The order of the low levels of Be₂⁶⁺ at R = 2.5 bohr

Two electrons move in the continuum around fixed nuclei: Be(1) and Be(2) are a distance R apart, where R = 2.5. In atomic units Ĥ = h₁ + h₂ + 1/r₁₂, with h = −∇²/2 − 4/r_Be(1) − 4/r_Be(2). Energies omit the nuclear repulsion, 16/2.5 = 6.4. The point group is D∞h, of whose rotations about the z axis only multiples of 45° are used to sort the states. Levels are numbered 1¹Σg⁺, 2¹Σg⁺, … in each sector. How much of their order can be proved?

Bounds are rounded outwards (lower ones down, upper ones up). Gaps come from the printed numbers.

The states of h below −1.57 are counted by the eigenvalues above 1 of its Birman–Schwinger kernel. Expanding that in 1300 Sturmians, with a bound on the rest, shows that eigenvalue number 27 is at most 0.987, so there are only 26: 5×σg + 5×σu + 3×πu + 2×πg + δg + δu + φu. Gaussian orbitals |i⟩ approximate those, and 2×σg + πu + πg + 2×σu more allow for correlation. Bounds on their residuals prove h ≥ Σ eᵢ|i⟩⟨i| − 1.57(1 − P), where P projects on all 34. These are the main ones used below, with their radius about the centre of charge and their e:

orbital | √⟨r²⟩ | e
1σg | 1.31 | −9.611
1σu | 1.31 | −9.600
2σg | 1.10 | −4.371
1πu | 1.58 | −3.724
1πg | 1.8 | −3.359
3σg | 2.2 | −3.276
2σu | 2.3 | −3.210

Without repulsion a configuration has its bare energy, the sum of its e. A state with an electron outside P is only known to lie above −9.611 − 1.57 = −11.181, a ceiling on every bound from these orbitals. Bazley's projection restores part of the repulsion: by Cauchy–Schwarz, 1/r₁₂ is at least the operator that is (Q r₁₂ Q)⁻¹ on a set Q of configurations and 0 elsewhere, so that replacement lowers every level. Here Q holds all 1156 products, and the true Ĥ in the same space gives upper bounds (20 s). Each gap is relative to the level's distance below the one-electron ion at −9.609.

level | leading configuration (uncertified) | its bare energy | lower | upper | gap
1¹Σg⁺ | (1σg)² 50% | −9.611 − 9.611 = −19.222 | −18.808 | −18.804 | 0.044%
1³Σu⁺ | 1σg 1σu over 99% | −9.611 − 9.600 = −19.211 | −18.808 | −18.804 | 0.044%
1¹Σu⁺ | 1σg 1σu 98% | −9.611 − 9.600 = −19.211 | −17.092 | −16.852 | 3.3%
2¹Σg⁺ | (1σu)² 49% | −9.600 − 9.600 = −19.200 | −17.092 | −16.851 | 3.3%
1³Σg⁺ | 1σg 2σg 97% | −9.611 − 4.371 = −13.982 | −13.305 | −13.292 | 0.35%
2³Σu⁺ | 1σu 2σg 97% | −9.600 − 4.371 = −13.971 | −13.292 | −13.278 | 0.38%
3¹Σg⁺ | 1σg 2σg 94% | −9.611 − 4.371 = −13.982 | −13.254 | −13.223 | 0.86%
2¹Σu⁺ | 1σu 2σg 94% | −9.600 − 4.371 = −13.971 | −13.249 | −13.220 | 0.80%
1³Πu | 1σg 1πu 80% | −9.611 − 3.724 = −13.335 | −12.817 | −12.807 | 0.31%
1¹Πu | 1σg 1πu 77% | −9.611 − 3.724 = −13.335 | −12.807 | −12.796 | 0.35%
1³Πg | 1σu 1πu 79% | −9.600 − 3.724 = −13.324 | −12.806 | −12.796 | 0.31%
1¹Πg | 1σu 1πu 76% | −9.600 − 3.724 = −13.324 | −12.806 | −12.795 | 0.35%
2³Σg⁺ | 1σg 3σg 57% | −9.611 − 3.276 = −12.887 | −12.537 | −12.531 | 0.21%
3¹Σu⁺ | 1σu 3σg 54% | −9.600 − 3.276 = −12.876 | −12.535 | −12.529 | 0.21%
4¹Σg⁺ | 1σg 3σg 56% | −9.611 − 3.276 = −12.887 | −12.533 | −12.526 | 0.24%
3³Σu⁺ | 1σu 3σg 55% | −9.600 − 3.276 = −12.876 | −12.532 | −12.525 | 0.24%
2³Πg | 1σg 1πg 76% | −9.611 − 3.359 = −12.970 | −12.243 | −12.215 | 1.1%
2³Πu | 1σu 1πg 76% | −9.600 − 3.359 = −12.959 | −12.237 | −12.209 | 1.1%
2¹Πg | 1σg 1πg 70% | −9.611 − 3.359 = −12.970 | −12.189 | −12.137 | 2.1%
2¹Πu | 1σu 1πg 71% | −9.600 − 3.359 = −12.959 | −12.183 | −12.132 | 2.0%
4³Σu⁺ | 1σg 2σu 49% | −9.611 − 3.210 = −12.821 | −12.079 | −12.055 | 0.98%
3³Σg⁺ | 1σu 2σu 51% | −9.600 − 3.210 = −12.810 | −12.077 | −12.053 | 0.98%

The same calculation puts every other level at −11.998 or above, so exactly 7·1 + 4·2 + 7·3 + 4·6 = 60 states lie lower, counting each level's spin and spatial degeneracy. The proved order is {1¹Σg⁺, 1³Σu⁺} < {1¹Σu⁺, 2¹Σg⁺} < {1³Σg⁺, 2³Σu⁺} < {3¹Σg⁺, 2¹Σu⁺} < {1³Πu, 1¹Πu, 1³Πg, 1¹Πg} < {2³Σg⁺, 3¹Σu⁺, 4¹Σg⁺, 3³Σu⁺} < {2³Πg, 2³Πu} < {2¹Πg, 2¹Πu} < {4³Σu⁺, 3³Σg⁺}, with chains of overlapping enclosures in braces. Within braces, 1³Πu lies below 1³Πg and 1¹Πg. Repulsion puts 3³Σu⁺ below 2¹Πg, although 1σu 3σg starts 0.094 above 1σg 1πg.

Separate Temple–Lehmann bounds with correlated Gaussians narrow 1¹Σg⁺ to [−18.8043978, −18.8043529], 1³Σu⁺ to [−18.8042820, −18.8042717] and 1¹Σu⁺ to [−16.8674235, −16.8674104]. That sharpens the order to 1¹Σg⁺ < 1³Σu⁺ < {2¹Σg⁺, 1¹Σu⁺} < {1³Σg⁺, 2³Σu⁺} < {3¹Σg⁺, 2¹Σu⁺} < {1³Πu, 1¹Πu, 1³Πg, 1¹Πg} < {2³Σg⁺, 3¹Σu⁺, 4¹Σg⁺, 3³Σu⁺} < {2³Πg, 2³Πu} < {2¹Πg, 2¹Πu} < {4³Σu⁺, 3³Σg⁺}. Within braces, 1³Πu lies below 1³Πg and 1¹Πg.

Where one configuration makes up at least half of both a triplet and a singlet of the same symmetry, the best of these enclosures test Hund's rule. The means are those of the pure configuration in each spin:

configuration | levels | ⟨r₁₂⟩ | ⟨1/r₁₂⟩ | singlet − triplet | lower level
1σg 1σu | 1³Σu⁺, 1¹Σu⁺ | 2.53, 0.548 | 0.404, 2.50 | [1.9368482, 1.9368716] | triplet
1σg 2σg | 1³Σg⁺, 3¹Σg⁺ | 1.61, 1.58 | 0.730, 0.836 | [0.038, 0.082] | triplet
1σu 2σg | 2³Σu⁺, 2¹Σu⁺ | 1.61, 1.57 | 0.733, 0.829 | [0.029, 0.072] | triplet
1σg 1πu | 1³Πu, 1¹Πu | 1.91, 1.86 | 0.661, 0.726 | [0.000, 0.021] | undecided
1σu 1πu | 1³Πg, 1¹Πg | 1.90, 1.88 | 0.663, 0.723 | [−0.010, 0.011] | undecided
1σg 3σg | 2³Σg⁺, 4¹Σg⁺ | 2.31, 2.29 | 0.583, 0.668 | [−0.002, 0.011] | undecided
1σu 3σg | 3³Σu⁺, 3¹Σu⁺ | 2.31, 2.29 | 0.586, 0.666 | [−0.010, 0.003] | undecided
1σg 1πg | 2³Πg, 2¹Πg | 1.98, 1.95 | 0.684, 0.769 | [0.026, 0.106] | triplet
1σu 1πg | 2³Πu, 2¹Πu | 2.00, 1.94 | 0.682, 0.772 | [0.026, 0.105] | triplet